A sum of squares for two coupled anharmonic coordinates

(a) A particle in two dimensions has H = −∇² + V with V = 9x⁴ + 9x³y + y⁴ + x²/4 + y²/4 (ħ²/2m = 1). E₀ is its lowest energy. Enclose E₀ between a sum of squares and a Gaussian.
(b) As in (a), with V = 9x⁴ + 9x³y + y⁴ + x²/4 + 2y².
(c) As in (a), with V = 9x⁴ + 9x³y + y⁴ + x²/4 + 4y².

Bounds are rounded outwards (lower ones down, upper ones up). Gaps and percentages come from the rounded numbers as printed.

(a) For any real vector field W, H = ΣAᵢ†Aᵢ + U with Aᵢ = ∂ᵢ + Wᵢ and U = V + div W − |W|². So E₀ ≥ min U.

W = (x/2, y/2) has div W = 1 and |W|² = x²/4 + y²/4, so
  U = 9x⁴ + 9x³y + y⁴ + 1
    = 9(x² + xy/2 − y²/6)² + (3/4)(xy + y²)² + 1
and E₀ ≥ 1.

W = (3x/2 + y/2, x/2 + y) has div W = 5/2 and |W|² = 5x²/2 + 5xy/2 + 5y²/4, so
  U = 9x⁴ + 9x³y + y⁴ − 9x²/4 − 5xy/2 − y² + 5/2
    = 9(x² + xy/2 − y²/6 − 1/8)² + (3/4)(xy + y² − 11/12)² + 83/48
and E₀ ≥ 83/48 > 1.72.

Upper bound. Let ψ² be Gaussian with covariance C = [[α, κ], [κ, β]] and mean 0, so that its kinetic energy is tr C⁻¹/4. Here ⟨V⟩ = 27α² + 27ακ + 3β² + α/4 + β/4. With α = 1/5, β = 2/5 and κ = −1/10, E₀ ≤ (10/7 + 5/7) + (27/25 − 27/50 + 12/25 + 1/20 + 1/10) = 2319/700 < 3.32.

So 1.72 ≤ E₀ ≤ 3.32, a gap of 50% of the zero-point energy. Numerically (uncertified) E₀ ≈ 3.210. On the same scale the lower bounds 1.00 and 1.72 miss it by 69% and 46%, and the upper by 3.4%.

(b) W = (7x/6, 7y/6) has div W = 7/3 and |W|² = 49x²/36 + 49y²/36, so
  U = 9x⁴ + 9x³y + y⁴ − 10x²/9 + 23y²/36 + 7/3
    = 9(x² + xy/2 − 7y²/36 − 29/324)² + (95/144)(126xy/95 + y² − 113/855)² + (17/190)(xy + 7/34)² + (1/2)(x + y)² + 2749/1224
and E₀ ≥ 2749/1224 > 2.24.

W = (5x/3 + y/3, x/3 + 4y/3) has div W = 3 and |W|² = 26x²/9 + 2xy + 17y²/9, so
  U = 9x⁴ + 9x³y + y⁴ − 95x²/36 − 2xy + y²/9 + 3
    = 9(x² + xy/2 − 7y²/36 − 95/648)² + (95/144)(126xy/95 + y² − 521/1710)² + (17/190)(xy − 14/17)² + 1643/612
and E₀ ≥ 1643/612 > 2.68.

Upper bound. Here ⟨V⟩ = 27α² + 27ακ + 3β² + α/4 + 2β. With α = 1/5, β = 3/10 and κ = −3/50, E₀ ≤ (125/94 + 125/141) + (27/25 − 81/250 + 27/100 + 1/20 + 3/5) = 68602/17625 < 3.90.

So 2.68 ≤ E₀ ≤ 3.90, a gap of 32% of the zero-point energy. Numerically (uncertified) E₀ ≈ 3.808. On the same scale the lower bounds 2.24 and 2.68 miss it by 41% and 30%, and the upper by 2.4%.

(c) W = (3x/2, 3y/2) has div W = 3 and |W|² = 9x²/4 + 9y²/4, so
  U = 9x⁴ + 9x³y + y⁴ − 2x² + 7y²/4 + 3
    = 9(x² + xy/2 − 11y²/54 − 7/54)² + (203/324)(297xy/203 + y² − 19/406)² + (46/609)(xy − 197/368)² + (1/3)(x + 2y)² + 8319/2944
and E₀ ≥ 8319/2944 > 2.82.

W = (2x + y/3, x/3 + 2y) has div W = 4 and |W|² = 37x²/9 + 8xy/3 + 37y²/9, so
  U = 9x⁴ + 9x³y + y⁴ − 139x²/36 − 8xy/3 − y²/9 + 4
    = 9(x² + xy/2 − 19y²/108 − 139/648)² + (935/1296)(1026xy/935 + y² − 3073/5610)² + (269/5610)(xy + 368/269)² + 95281/29052
and E₀ ≥ 95281/29052 > 3.27.

Upper bound. Here ⟨V⟩ = 27α² + 27ακ + 3β² + α/4 + 4β. With α = 1/6, β = 1/4 and κ = −1/30, E₀ ≤ (225/146 + 75/73) + (3/4 − 3/20 + 3/16 + 1/24 + 1) = 77047/17520 < 4.40.

So 3.27 ≤ E₀ ≤ 4.40, a gap of 26% of the zero-point energy. Numerically (uncertified) E₀ ≈ 4.323. On the same scale the lower bounds 2.82 and 3.27 miss it by 35% and 24%, and the upper by 1.8%.